XY triangular-lattice fragment of six spins with a mode that stretches two bonds

With Pauli matrices X, Y, Z, and no cut-off on the quanta, whose energy is the unit,
H = h + a†a + gV(a + a†), g = 0.3,
h = 0.5(Z₁ + Z₂ + Z₃ + Z₄ + Z₅ + Z₆) − 0.5(X₁X₂ + Y₁Y₂ + X₂X₃ + Y₂Y₃ + X₂X₅ + Y₂Y₅ + X₃X₄ + Y₃Y₄ + X₃X₅ + Y₃Y₅ + X₅X₆ + Y₅Y₆),
V = X₂X₃ + Y₂Y₃ + X₅X₆ + Y₅Y₆.
Enclose the lowest energy E.

Bounds are rounded outwards (lower ones down, upper ones up). Gaps come from the printed numbers.

h has the lowest level −4.489. With |A|² = A†A, dropping |a + gV|² leaves h − 0.09V² ≥ −5.405, where
V² = 4 − 2(Z₂Z₃ + Z₅Z₆) + 2(X₂X₃X₅X₆ + X₂X₃Y₅Y₆ + Y₂Y₃X₅X₆ + Y₂Y₃Y₅Y₆).
The bound ignores the commutators
C = [h, V] = −i(X₁Z₂Y₃ − Y₁Z₂X₃ − X₂Z₃Y₄ + Y₂Z₃X₄ − X₂Z₃Y₅ + Y₂Z₃X₅ − Z₂X₃Y₅ + Z₂Y₃X₅ + X₂Z₅Y₆ − Y₂Z₅X₆ + X₃Z₅Y₆ − Y₃Z₅X₆),
D = [V, C] = 2(X₁X₂ + Y₁Y₂ + X₃X₄ + Y₃Y₄) + 4(X₂X₅ + Y₂Y₅ + X₃X₅ + Y₃Y₅) − 4(X₂Z₃Z₅X₆ + Y₂Z₃Z₅Y₆ + Z₂X₃Z₅X₆ + Z₂Y₃Z₅Y₆),
C†C = 12 − 2(Z₁Z₃ − X₁X₅ − Y₁Y₅ + Z₂Z₄ + Z₂Z₅ + Z₂Z₆ + Z₃Z₅ + Z₃Z₆ − X₄X₅ − Y₄Y₅) + 4(X₂X₃ + Y₂Y₃) + 2(X₁X₂X₃X₄ + X₁Y₂X₃Y₄ + Y₁X₂Y₃X₄ + Y₁Y₂Y₃Y₄ + X₁X₂X₃X₅ + X₁Y₂X₃Y₅ + Y₁X₂Y₃X₅ + Y₁Y₂Y₃Y₅ − X₁Z₂Z₅X₆ − Y₁Z₂Z₅Y₆ + X₂X₃X₄X₅ + X₂Y₃X₄Y₅ + Y₂X₃Y₄X₅ + Y₂Y₃Y₄Y₅ + X₂Y₃X₅Y₆ + X₂Y₃Y₅X₆ + Y₂X₃X₅Y₆ + Y₂X₃Y₅X₆ − Z₃X₄Z₅X₆ − Z₃Y₄Z₅Y₆) + 4(X₂X₃X₅X₆ + Y₂Y₃Y₅Y₆ − Z₂Z₃X₅X₆ − Z₂Z₃Y₅Y₆).

Eigenstates have ⟨[H, Va]⟩ = ⟨(C − V)a − gV²⟩ = 0. Adding cg times this and its adjoint turns the square into |a + g(1 − c)V − gcC|², and leaves h − g²[(1 + c²)V² − c(1 − c)D + c²C†C]. Its lowest level, a lower bound on E for any c, is at least −5.368 at c = 0.03, −5.350 at 0.05, −5.325 at 0.1, −5.331 at 0.15 and −5.366 at 0.2 (near the best of eleven values tried, 30 ms in all). For c = 0.1 the operator is
h − 0.0909V² + 0.0081D − 0.0009C†C.

The adiabatic bound works with the coordinate q = (a + a†)/2 instead. The zero-point energy of an oscillator of frequency κ gives a†a ≥ (1 − κ²)q² − (1 − κ)/2, and what is left can be minimized at each q. The lowest level of h + 0.6qV is concave in q, so it lies above its chords, and its slope is at most 2.4 in size. At q = −1.4, −1.2, …, 1.4 it is at least −7.071, −6.653, −6.245, −5.851, −5.474, −5.118, −4.787, −4.49, −4.232, −4.051, −3.891, −3.753, −3.681, −3.654, −3.659. With κ = 0.2 the worst piece is −4.205 + 2.04q + 0.96q² − 0.4, at q ≈ −1.063, so E ≥ −5.689. A finer and wider grid gives −5.688 at κ = 0.2, and a coherent state at q = −1 gives E ≤ −5.244.

Ritz gives −4.937 with 1 quantum, −5.139 with 2, −5.263 with 4 and −5.278375 with 8. From below, E ≥ x if every 64×64 pivot Fₙ = h + n − x − (n + 1)g²VFₙ₊₁⁻¹V is positive, where a completed square shows Fₙ ≥ n/2 for large n. With that and Ritz at 20 quanta, E is in [−5.2783996, −5.2783995] (0.1 s). Relative to the shift from h's level (≈ 0.789) the gaps are 16% (square), 5.9% (commutator) and 52% (adiabatic).

uncertified means | h | V² | D | C†C
lowest level at c = 0 | −4.33 | 11.90 | 15.66 | 36.34
at c = 0.1 | −4.31 | 12.17 | 14.71 | 36.13
Ritz state, with ⟨a†a⟩ ≈ 0.98 | −4.25 | 12.42 | 13.86 | 36.13

As g varies, with the lower bounds on the left:
g | square | commutator (c) | adiabatic (κ) | E | coherent state
0.075 | −4.536 | −4.530 (0.15) | −4.682 (0.82) | [−4.526, −4.525] | −4.520
0.15 | −4.685 | −4.660 (0.15) | −4.920 (0.6) | [−4.644, −4.643] | −4.626
0.225 | −4.963 | −4.911 (0.15) | −5.237 (0.4) | [−4.878, −4.877] | −4.847
0.3 | −5.405 | −5.325 (0.1) | −5.688 (0.2) | [−5.279, −5.278] | −5.244
0.45 | −6.886 | −6.785 (0.1) | −7.192 (0.1) | [−6.733, −6.732] | −6.712
0.6 | −9.197 | −9.106 (0.05) | −9.546 (0.05) | [−9.066, −9.065] | −9.054